A ground-state bootstrap for a spin-½ chain with XX and XZ terms

Each site n ∈ ℤ has a spin ½, with Pauli matrices Xₙ, Yₙ, Zₙ, and

H = Σₙ [XₙXₙ₊₁ + XₙZₙ₊₁].

Without a trial state, bound ⟨XₙZₙ₊₁⟩ and the energy per site, e, in every translation-invariant ground state.

Bounds are rounded outwards (lower ones down, upper ones up). Widths and percentages come from the printed bounds.

A ground state is stationary and no local operator A can lower its energy, so ⟨[H, A]⟩ = 0 and ⟨A†[H, A]⟩ ≥ 0. Here

[H, Xₙ] = 2i(Xₙ₋₁Yₙ),
[H, Yₙ] = 2i(−Xₙ₋₁Xₙ + Xₙ₋₁Zₙ + ZₙXₙ₊₁ + ZₙZₙ₊₁),
[H, Zₙ] = 2i(−Xₙ₋₁Yₙ − YₙXₙ₊₁ − YₙZₙ₊₁).

A semidefinite program over locally translation-invariant density matrices on three spins gives only ⟨XₙZₙ₊₁⟩ ≥ −0.708. Each line adds one equation, or the real part of one inequality, rescaled and with its strings translated to the origin. It was picked for its gain and brevity, from up to 12 violated ones tried at that step. Its value at the previous optimum and the program's new bound follow. Any last steps that gained almost nothing are left out.
- A = Y₁ − iX₁X₂ − 2iZ₁X₂: ⟨4X₁X₂ + X₁Z₂ − Y₁Y₂ − Z₁X₂ + Z₁Z₂ + X₁X₃⟩ ≤ −2 (was −0.62), and now ⟨XₙZₙ₊₁⟩ ≥ −0.697.

Starting afresh from ⟨XₙZₙ₊₁⟩ ≤ 0.708:
- A = Y₂ + 2iX₁X₂: ⟨X₁X₂ + 5X₁Z₂⟩ ≤ −2 (was 3.54), and now ⟨XₙZₙ₊₁⟩ ≤ −0.208.
- A = 3X₂ − iX₁Y₂: ⟨X₁X₂ + 6X₁Z₂⟩ ≤ −3 (was −2.21), and now ⟨XₙZₙ₊₁⟩ ≤ −0.355.
- A = Y₁: ⟨X₁X₂ − X₁Z₂ − Z₁X₂ − Z₁Z₂⟩ = 0 (was −0.15), and now ⟨XₙZₙ₊₁⟩ ≤ −0.358.

Starting afresh from e ≤ 1.225:
- A = 2Y₁ − 2iZ₁X₂ − iZ₁Z₂: ⟨10X₁X₂ + 6X₁Z₂ − Z₁X₂ − Z₁Z₂ + 4X₁X₃ + 2X₁Z₃⟩ ≤ −6 (was 14.21), and now e ≤ −0.277.
- A = Y₁Y₂ − Z₁X₂ + Z₁Z₂: ⟨5X₁X₂ + 3X₁Z₂ + Z₁X₂ + Z₁Z₂ − 4X₁X₃ − 4X₁Z₃⟩ ≤ 0 (was 4.32), and now e ≤ −0.454.
- A = 2X₂ − iX₁Y₂ − iZ₁Y₂: ⟨3X₁X₂ + 7X₁Z₂ + Z₁X₂ + Z₁Z₂⟩ ≤ −4 (was −1.25), and now e ≤ −0.616.

The state may be averaged over complex conjugation and over the Pauli strings that commute with H, which settles many equations. With the remaining ones that fit the window (for single strings A within it), and the inequalities of all A on k adjacent spins, the bounds are as follows. Widths are those of e, relative to the estimate |e| ≈ 1.216 from the trial state below.

spins | k | equations | ⟨XₙZₙ₊₁⟩ | e | width / |e| | time
3 | 2 | 1 | −0.665 to −0.369 | −1.225 to −0.748 | 39% | 0.06 s
4 | 3 | 14 | −0.545 to −0.380 | −1.225 to −0.983 | 20% | 0.2 s
5 | 3 | 40 | −0.513 to −0.380 | −1.21677 to −1.024 | 16% | 0.4 s
6 | 3 | 200 | −0.492 to −0.380 | −1.21677 to −1.054 | 13% | 9 s

A matrix-product state of bond dimension 16 has ⟨XₙZₙ₊₁⟩ = −0.3814 and proves e ≤ −1.216. On six spins:

conditions | ⟨XₙZₙ₊₁⟩
equations only | −0.667 to 0.667
equations, k = 1 | −0.667 to 0.001
equations, k = 2 | −0.593 to −0.370
equations, k = 3 | −0.492 to −0.380
e ≤ −1.216 only | −0.404 to −0.365
equations, k = 3, e ≤ −1.216 | −0.3854 to −0.3812

The interval from commutators, of width 0.112, is 2.9 times wider than the one from the trial energy, of width 0.039. On six spins positivity alone gives e ≥ −1.21677, and commutators add nothing to these digits. Without a trial state, the best bounds are −0.492 ≤ ⟨XₙZₙ₊₁⟩ ≤ −0.380 and −1.21677 ≤ e ≤ −1.054. They come from the first table's row for six spins. The programs' certificates are not printed.